Two electrons on a 4-sphere, between two solvable couplings

Two electrons on the surface of a 4-sphere in ℝ⁵ have H = −½(∇₁² + ∇₂²) + V, with V = 24/r along the chord r, for unit radius. For a radius of 24 bohr the energy is E/576 hartree. E is the lowest level of symmetry ¹P°, whose states are functions of r times z₁ + z₂.

Bounds are rounded outwards (lower ones down, upper ones up), and λ's fraction of the way between the solvable couplings is rounded down. Relative errors come from the printed numbers.

Write the state as f(r) times the free state with orbital momenta 0 and 1. On f, H = 2 + K + V, and means ⟨…⟩ have the weight r³(4 − r²)² on [0, 2]. Here Krᵏ = ¼k(k + 8) rᵏ − k(k + 2) rᵏ⁻². With V = λ/r and ε = E − 2, f = Σcₖrᵏ needs k(k + 2)cₖ = λcₖ₋₁ + [¼(k − 2)(k + 6) − ε]cₖ₋₂, with c₀ = 1.

To end at degree 5 the series needs ε = 65/4, and then c₁ = (1/3)λ, c₂ = −65/32 + (1/24)λ², c₃ = −(643/1440)λ + (1/360)λ³, c₄ = 975/1024 − (659/17280)λ² + (1/8640)λ⁴, c₅ = (208483/1612800)λ − (149/86400)λ³ + (1/302400)λ⁵ and c₆ = −5525/65536 + (1409659/232243200)λ² − (383/8294400)λ⁴ + (1/14515200)λ⁶. The largest zero of c₆, λ ≈ 22.32498, gives the nodeless ground state f ≈ 1 + 7.442r + 18.74r² + 20.94r³ + 10.70r⁴ + 2.036r⁵.

To end at degree 6 the series needs ε = 21, and then c₁ = (1/3)λ, c₂ = −21/8 + (1/24)λ², c₃ = −(71/120)λ + (1/360)λ³, c₄ = 7/4 − (151/2880)λ² + (1/8640)λ⁴, c₅ = (1487/5600)λ − (253/100800)λ³ + (1/302400)λ⁵, c₆ = −21/64 + (2753/179200)λ² − (179/2419200)λ⁴ + (1/14515200)λ⁶ and c₇ = −(35603/1411200)λ + (8801/20321280)λ³ − (31/21772800)λ⁵ + (1/914457600)λ⁷. The largest zero of c₇, λ ≈ 29.71735, gives likewise f ≈ 1 + 9.906r + 34.17r² + 55.32r³ + 45.71r⁴ + 18.66r⁵ + 2.983r⁶.

ε(λ) is concave, being a minimum of linear functions, and λ = 24 lies at least 0.22658 of the way from 22.32498 to 29.71735, so ε ≥ 65/4 + 0.22658 × 19/4 ≥ 17.326. The two exact states, used as trial states, give the tangents 65/4 + 1.67502 × 0.652652 ≤ 17.3433 and 21 − 5.71735 × 0.633699 ≤ 17.3770, whose slopes are their means of 1/r.

At λ = 24 itself, take ε = 17.3, the best from a scan, and stop at degree 6, working with exact coefficients and rounding only for display:
f ≈ 1 + 8r + 21.8375r² + 26.913r³ + 15.722r⁴ + 3.8215r⁵ + 0.17483r⁶
(K + V − 17.3)f ≈ 0.1833r⁵ + 0.6469r⁶.
Both are positive, so Barta gives ε ≥ 17.3.
With 17.48 and degree 5:
f ≈ 1 + 8r + 21.815r² + 26.781r³ + 15.438r⁴ + 3.5231r⁵
(K + V − 17.48)f ≈ −0.04288r⁴ − 4.333r⁵.
Their signs differ everywhere, so the mean energy is lower and ε ≤ 17.48.

⟨Krᵏ⟩ = 0 and ⟨r⟩ = 128/105 give ⟨r²⟩ = 8/5, ⟨r³⟩ = 512/231, ⟨r⁴⟩ = 16/5, ⟨r⁵⟩ = 2048/429, ⟨r⁶⟩ = 256/35, ⟨r⁷⟩ = 8192/715 and ⟨r⁸⟩ = 128/7, and so on. So Barta's unrounded f has ⟨f²⟩ ≈ 46706, mean 17.3 + 0.0389779 and variance 0.000151. The series ends at degree 6 with one change of sign at λ ≈ 18.51, where the second level is therefore at least 21, and it rises with λ, so Temple subtracts 0.000151/(21 − 17.3389779).

Against the estimate ε ≈ 17.33895857 from 14 powers:
method | ε | relative error
chord | ≥ 17.326 | 0.075%
series of degree 6 | ≥ 17.3 | 0.22%
Temple | ≥ 17.338936 | 0.00013%
better tangent | ≤ 17.3433 | 0.025%
series of degree 5 | ≤ 17.48 | 0.81%
mean of Barta's f | ≤ 17.338978 | 0.00011%
Hence 19.338936 ≤ E ≤ 19.338978.